Bounds on the spin states of a linear bridge between two t₂g² ions

The cluster has eight orbitals and eight electrons, with model parameters in eV:
- ion A: orbitals xz, yz and xy at ε = −4, with xz raised by 1; U = 6, J = 1
- ligand L: orbitals x and y at ε = −8; U = 4, J = 0.8
- ion B: orbitals xz, yz and xy at ε = −4, with xz raised by 1; U = 6, J = 1
Each atom has Σ εᵢnᵢ + U Σ nᵢ↑nᵢ↓, plus Kanamori's (U − 5J/2)nᵢnⱼ − 2J Sᵢ·Sⱼ + J(c†ᵢ↑c†ᵢ↓cⱼ↓cⱼ↑ + h.c.) for each pair of its orbitals. The hopping −t Σσ (c†ᵢσ cⱼσ + h.c.) has t = 0.9 for A(xz)–L(x), A(yz)–L(y), B(xz)–L(x) and B(yz)–L(y).

E(S) is this finite model's lowest energy with total spin S, measured from −26 eV, the rounded minimum without hopping. Which spin is lowest, and how much of the Hilbert space does a proof need?

Bounds are rounded outwards (lower ones down, upper ones up, after a tiny safety margin that can shift even round values). Unless stated otherwise, differences and percentages come from the printed numbers.

Write n(s) for an atom with n electrons and spin s. The atomic multiplets used below are
- A: 2(1) at −5 and −4; 3(3/2) at −2; 3(1/2) at 0.586, 1 and 3.414; 4(1) at 8
- L: 2(1) at −14.4; 2(0) at −12.8; 3(1/2) at −16; 4(0) at −16
- B: 1(1/2) at −4; 2(1) at −5 and −4; 2(0) at −3; 3(3/2) at −2; 3(1/2) at 0.586

Sort the states of spin S into classes by the multiplet on each atom, merging classes that differ by a symmetry of the bond pattern. If a state's parts have lengths xₖ, then ⟨H⟩ ≥ Σ fₖxₖ² − 2Σ τₖₗxₖxₗ, where fₖ is class k's atomic energy and τₖₗ, for l < k, is the norm of the hopping between two classes. So this comparison matrix's lowest eigenvalue bounds E(S) from below. H also conserves the parity of the electron count in each of {A(xz), L(x), B(xz)}, {A(yz), L(y), B(yz)}, A(xy) and B(xy), so each parity sector can have its own matrix, and E(S) is at least the least of their bounds. Numerically a lowest state lies in (even, even, odd, odd) for S = 0, 1 and 2. There the matrix has 84 classes for S = 0, 100 classes for S = 1 and 50 classes for S = 2, of which the table lists the main ones.

class | A L B | f | τ to earlier rows, S = 0 | τ to earlier rows, S = 1 | τ to earlier rows, S = 2 | x² at the bound, S = 0 | true weight
1 | 2(1) 4(0) 2(1) | 0 | – | – | – | 0.795 | 0.802
2 | 2(1) 4(0) 2(0) | 2 | no such state | – | no such state | – | –
3 | 2(1) 4(0) 2(1) | 2 | – | – | – | 0.0004 | <10⁻⁵
4 | 3(3/2) 3(1/2) 2(1) | 3 | 1.47 to 1 | 1.47 to 1 | 1.47 to 1 | 0.134 | 0.133
5 | 3(3/2) 3(1/2) 2(1) | 4 | 1.47 to 3 | 1.47 to 3 | 1.47 to 3 | 0.0006 | <10⁻⁵
6 | 3(3/2) 3(1/2) 2(0) | 5 | no such state | 1.04 to 2 | – | – | –
7 | 3(1/2) 3(1/2) 2(1) | 5.586 | 1.18 to 1 | 1.18 to 1, 0.831 to 2 | 1.18 to 1 | 0.035 | 0.034
8 | 3(1/2) 3(1/2) 2(1) | 6 | 1.04 to 1 | 1.04 to 1, 1.27 to 2 | 1.04 to 1 | 0.022 | 0.020
9 | 3(1/2) 4(0) 1(1/2) | 6.586 | 1.10 to 7 | 1.10 to 7 | no such state | 0.001 | 0.0009
10 | 3(1/2) 3(1/2) 2(1) | 8.414 | 0.487 to 1 | 0.487 to 1, 0.344 to 2 | 0.487 to 1 | 0.003 | 0.003
11 | 3(3/2) 2(0) 3(3/2) | 9.2 | 0.900 to 4, 0.900 to 5 | 0.900 to 4, 0.900 to 5 | 0.900 to 4, 0.900 to 5 | 0.001 | 0.001
12 | 3(3/2) 2(1) 3(1/2) | 10.186 | 0.831 to 4, 0.344 to 5, 1.04 to 7 | 0.831 to 4, 0.344 to 5, 0.720 to 6, 1.04 to 7 | 0.831 to 4, 0.344 to 5, 0.720 to 6, 0.822 to 7 | 0.002 | 0.002
13 | 3(3/2) 2(0) 3(1/2) | 11.786 | no such state | 0.720 to 4, 0.298 to 5, 0.416 to 6, 0.636 to 7 | 0.720 to 4, 0.298 to 5, 0.416 to 6, 0.636 to 7 | – | –
14 | 4(1) 2(1) 2(1) | 14.6 | 0.520 to 4, 0.831 to 7, 0.735 to 8, 0.344 to 10 | 0.900 to 4, 1.02 to 7, 0.900 to 8, 0.422 to 10 | 0.900 to 4, 0.831 to 7, 0.735 to 8, 0.344 to 10 | 0.001 | 0.0007
the rest | … | … | … | … | … | 0.005 | 0.003

With their entries unrounded, the whole matrices' lowest eigenvalues are at least −1.0523, −1.1940 and −1.0795. Next, keep all states below a cut in f. Alone they give an upper bound. Keeping their coupling to the rest, whose own block is replaced by floors from its comparison matrix, gives a lower bound. For S = 0 the cuts keep 1, 9, 45, 297 and 564 of 1764 states. The last row is a verified diagonalization, and the others took 79 s in all.

method | E(0) | E(1) | E(2)
classes by charge alone | ≥ −1.8790 | ≥ −1.7931 | ≥ −1.5929
classes by multiplet | ≥ −1.5082 | ≥ −2.2012 | ≥ −1.7806
classes by multiplet and parity | ≥ −1.0523 | ≥ −1.1940 | ≥ −1.0795
cut at 1 eV | [−1.053, 0.001] | [−1.194, 0.001] | [−1.080, 0.001]
cut at 3 eV | [−1.053, 0.001] | [−1.194, 0.001] | [−1.080, 0.001]
cut at 6 eV | [−1.053, −0.787] | [−1.194, −0.787] | [−1.080, −0.787]
cut at 10 eV | [−1.0522, −0.9554] | [−1.063, −0.952] | [−1.0416, −0.9457]
cut at 16 eV | [−1.0368, −1.0057] | [−1.0314, −1.0015] | [−1.0192, −0.9929]
all states | [−1.03185, −1.03184] | [−1.02660, −1.02659] | [−1.01599, −1.01598]

For S = 0 the multiplet bound in the sector shown misses the last row's upper end by 0.02046 eV, or 2.0% of |E(0)|, which measures the gain from hopping. Making the true state's couplings between classes all negative accounts for 67% of the unrounded slack; that part is interference around loops of classes. Finer classes needn't help: for S = 1 and 2, splitting the charge classes by multiplet lowers the bound. The ground state is a singlet, as the same diagonalization puts the spins not shown at or above 2.523 eV, and the triplet is 5.24 to 5.26 meV higher. Given its upper bound, the rows down to the cut at 16 eV already exclude the other spins shown. Comparing the bounds by multiplet and parity with each other would wrongly favour S = 1. Successive intervals from S = 0 are in the ratio 1 : 2.02, where a Heisenberg coupling gives 1 : 2 and pure double exchange gives equal ones.

With every hopping scaled, the bound by multiplet and parity and a Lanczos vector give these brackets.

factor | E(0) | E(1) | E(2) | width/|E(0)|
0.25 | [−0.07279, −0.07269] | [−0.07347, −0.07266] | [−0.07295, −0.07260] | 0.14%
0.5 | [−0.2837, −0.2823] | [−0.295, −0.281] | [−0.2861, −0.2810] | 0.50%
1.5 | [−2.202, −2.101] | [−2.792, −2.081] | [−2.383, −2.039] | 4.8%
2 | [−3.718, −3.405] | [−5.463, −3.358] | [−4.631, −3.249] | 9.2%